Two electrons in Li₂H₂⁶⁺, with neighbouring nuclei 0.6 bohr apart

Nuclei of charges 3, 3, 1 and 1 are fixed in order round a rectangle whose first side is 0.6 bohr and whose second is 4/3 as long. In atomic units and in the continuum, an electron has h = −∇²/2 − Σ Zₖ/rₖ. Bound the lowest level E of H = h₁ + h₂ + 1/r₁₂.

Final and intermediate bounds are rounded outwards (lower ones down, upper ones up). Gaps come from the printed bounds.

1. The united atom. Sharing the kinetic energy and the repulsion as 3/8, 3/8, 1/8, 1/8 makes H an average of ions of charge 8. Their bare ground state has ⟨r₁₂⟩ = 35/128, so Bazley's projection gives E ≥ −64 + min(128/35, 24) = −2112/35 ≥ −60.35.

2. The two lowest levels e₁ and e₂ of h. With K = (κ² − ∇²)/2, each 1/rₖ is K/κ on e^(−κrₖ) and at most K/(2κ) on its K-orthogonal complement (Coulomb Sturmians). In K's inner product their normalized overlap is S = (1 + κd)e^(−κd) at distance d. So h's nth level is at least −κ²/2 if Σ Zₖ + λₙ ≤ 2κ, where λₙ is the nth largest eigenvalue of SₖₗZₗ.
At κ = 5.75, S is at most 0.1413 (d = 0.6), 0.0563 (d = 0.8) and 0.0215 (d = 1), and λ₁ is at most the largest row sum with the weights 1, 1, 0.1, 0.1:
nuclei 1 and 2: 3 + 3·0.1413 + 0.1·0.0563 + 0.1·0.0215 ≤ 3.432
nuclei 3 and 4: 1 + (0.1·0.1413 + 3·0.0563 + 3·0.0215)/0.1 ≤ 3.476
As 8 + 3.476 ≤ 2·5.75, e₁ ≥ −5.75²/2 ≥ −16.54.
At κ = 5.37, S, rounded up by less than 0.001, is 0.169, 0.073 and 0.030, and by interlacing λ₂ is at most the largest absolute row sum after subtracting 0.168 from every S:
nuclei 1 and 2: 3·0.832 + 3·0.001 + 0.096 + 0.139 = 2.734
nuclei 3 and 4: 0.832 + 0.001 + 3·0.096 + 3·0.139 = 1.538
As 8 + 2.734 ≤ 2·5.37, e₂ ≥ −14.42. Without repulsion, E ≥ −2·16.54 = −33.08.

3. Projecting on the unknown orbital. With Δ = e₂ − e₁, the dipole sum rule limits each coordinate's variance in h's ground state to 1/(2Δ), so ⟨r₁₂⟩ ≤ √(3/Δ) for two electrons in it. Bazley's bound 2e₁ + min(√(Δ/3), Δ) rises with both levels, so their lower bounds may stand in.
E ≥ −2·16.54 + min(√(2.12/3), 2.12) ≥ −32.24.

4. A trial state. Put both electrons in (1 + s)e^(−s) at the centre of charge, with s = 4r. Its kinetic energy is (3/14)·4², its self-repulsion is (5373/12544)·4, and its potential is 4·v(s), with v = 1/s − (1/s + 19/14 + 5s/7 + s²/7)e^(−2s).
Charge 6 at distance 0.6√(13/36): s ≤ 1.4423 and v ≥ 0.50459.
Charge 2 at distance 0.6√(5/4): s ≤ 2.6833 and v ≥ 0.35084.
So E ≤ (3/7)·4² − 8·(6·0.50459 + 2·0.35084) + (5373/12544)·4 ≤ −21.26.

Result: −32.24 ≤ E ≤ −21.26. Relative to the trial state's total binding, 21.26, the gaps are 184% (united atom), 55.6% (no repulsion) and 51.6% (sum rule). A Gaussian basis gives e₁ ≈ −12.76 and e₂ ≈ −8.02 (uncertified), with which step 3 would give −24.26.